Energy bounds for the spin-½ Heisenberg chain with bonds from the substitution A → AB, B → BBA

An infinite chain has spins Sₙ of length ½ (ħ = 1). A bond of type A adds 0.5 Sₙ·Sₙ₊₁ to H, and one of type B adds Sₙ·Sₙ₊₁. The letters are those of the infinite word that A → AB, B → BBA generates. Bound the ground-state energy per site, e.

Bounds are rounded outwards (lower ones down, upper ones up). Gaps come from the printed bounds.

The word begins ABBBABBABBAABBBABBAABBBA. The letter counts transform by [[1, 1], [1, 2]], with leading eigenvalue (3 + √5)/2, so A and B have frequencies (3 − √5)/2 and (−1 + √5)/2. Counting longer words in the substituted ones gives theirs likewise. Share each term equally among the windows of three spins that hold it. H is the sum of the windows' operators, so e is at least the mean of their lowest levels.

bonds | frequency | operator | lowest level
AA | (5 − 2√5)/5 | 0.25 S₁·S₂ + 0.25 S₂·S₃ | −0.25
AB | (5 − √5)/10 | 0.25 S₁·S₂ + 0.5 S₂·S₃ | −(3 + 2√3)/16 ≈ −0.4040
BA | (5 − √5)/10 | 0.5 S₁·S₂ + 0.25 S₂·S₃ | −(3 + 2√3)/16 ≈ −0.4040
BB | (−5 + 3√5)/5 | 0.5 S₁·S₂ + 0.5 S₂·S₃ | −0.5

So e ≥ −0.4206.

On four spins equal shares give −0.4415. Shares may depend on the word, if they still add up along the chain. These optimized and rounded ones do better:

bonds | frequency | operator | lowest level
AAB | (5 − 2√5)/5 | 0.1 S₁·S₂ + 0.3 S₂·S₃ + 0.2 S₃·S₄ | −0.3
ABA | (25 − 11√5)/10 | 0.1 S₁·S₂ + 0.6 S₂·S₃ + 0.1 S₃·S₄ | −(2 + √7)/10 ≈ −0.46458
ABB | −2 + √5 | 0.1 S₁·S₂ + 0.5 S₂·S₃ + 0.3 S₃·S₄ | −(9 + 2√21)/40 ≈ −0.45413
BAA | (5 − 2√5)/5 | 0.2 S₁·S₂ + 0.3 S₂·S₃ + 0.1 S₃·S₄ | −0.3
BAB | (−5 + 3√5)/10 | 0.2 S₁·S₂ + 0.3 S₂·S₃ + 0.2 S₃·S₄ | −(7 + 2√13)/40 ≈ −0.35528
BBA | −2 + √5 | 0.3 S₁·S₂ + 0.5 S₂·S₃ + 0.1 S₃·S₄ | −(9 + 2√21)/40 ≈ −0.45413
BBB | (5 − 2√5)/5 | 0.3 S₁·S₂ + 0.4 S₂·S₃ + 0.3 S₃·S₄ | −(5 + 2√7)/20 ≈ −0.51458

So e ≥ −0.4116.

On five spins equal shares give −0.4028. These optimized and rounded ones do better:

bonds | frequency | operator | lowest level
AABA | (25 − 11√5)/10 | 0.1 S₁·S₂ + 0.4 S₂·S₃ + 0.8 S₃·S₄ + 0.2 S₄·S₅ | −(15 + 2√53)/40 ≈ −0.7390
AABB | (−15 + 7√5)/10 | 0.1 S₁·S₂ + 0.25 S₂·S₃ + 0.2 S₃·S₄ + 0.1 S₄·S₅ | −0.3061
ABAB | (25 − 11√5)/10 | 0.05 S₁·S₂ + 0.15 S₂·S₃ + 0.05 S₃·S₄ + 0.05 S₄·S₅ | −0.1567
ABBA | (−15 + 7√5)/5 | 0.2 S₁·S₂ + 0.7 S₂·S₃ + 0.7 S₃·S₄ + 0.2 S₄·S₅ | −0.8491
ABBB | (5 − 2√5)/5 | 0.2 S₁·S₂ + 0.55 S₂·S₃ + 0.4 S₃·S₄ + 0.2 S₄·S₅ | −0.6409
BAAB | (5 − 2√5)/5 | 0 | 0
BABB | (−5 + 3√5)/10 | 0.05 S₁·S₂ + 0.05 S₂·S₃ + 0.15 S₃·S₄ + 0.1 S₄·S₅ | −0.1710
BBAA | (5 − 2√5)/5 | 0.1 S₁·S₂ + 0.2 S₂·S₃ + 0.2 S₃·S₄ + 0.05 S₄·S₅ | −0.2625
BBAB | (−15 + 7√5)/5 | 0.1 S₁·S₂ + 0.15 S₂·S₃ + 0.05 S₃·S₄ + 0.05 S₄·S₅ | −0.1710
BBBA | (5 − 2√5)/5 | 0.25 S₁·S₂ + 0.4 S₂·S₃ + 0.6 S₃·S₄ + 0.2 S₄·S₅ | −0.7025

So e ≥ −0.3880.

From above, cut the chain into blocks in symmetrized ground states, so that cut bonds average to zero. For example, open blocks have ground energies −0.375 for A, −0.750 for B, −1.161 for AAB, −1.000 for ABA, −1.286 for ABB, −1.526 for BAB and −1.616 for BBB. Optimized cuts give e ≤ −0.320 for blocks of up to 2 spins, −0.357 for 4, −0.359 for 6, −0.365 for 8, −0.366 for 10, −0.367 for 12 and −0.3683 for 14. With up to six, the main blocks are BBAAB (24% of the spins), BBB (22%) and BBABB (21%). After 7 substitutions A and B become blocks of 610 and 987 spins that tile the chain with the frequencies of A and B. On them, matrix-product states of bond dimension 16 have energies of at most −226.60 and −367.31, so the mean energy over the mean length gives e ≤ −0.3719.

In the optimized lower bounds below, each window may pass to the next any operator on their common spins, which can beat the shares printed above. A gap is the distance to −0.3719, as a fraction of |e| ≈ 0.3719.

spins | words | equal shares | gap | optimized | gap | time
3 | 4 | −0.4206 | 13% | −0.4206 | 13% | 0.1 s
4 | 7 | −0.4415 | 19% | −0.4112 | 11% | 0.2 s
5 | 10 | −0.4028 | 8.3% | −0.387 | 4.1% | 0.7 s
6 | 14 | −0.411 | 11% | −0.385 | 3.5% | 1 s
7 | 17 | −0.395 | 6.2% | −0.3787 | 1.8% | 3 s
8 | 20 | −0.399 | 7.3% | −0.3783 | 1.7% | 17 s

Hence −0.3783 ≤ e ≤ −0.3719. The lower bound comes from the optimized windows of eight spins in this table, by a separate certificate that is not printed.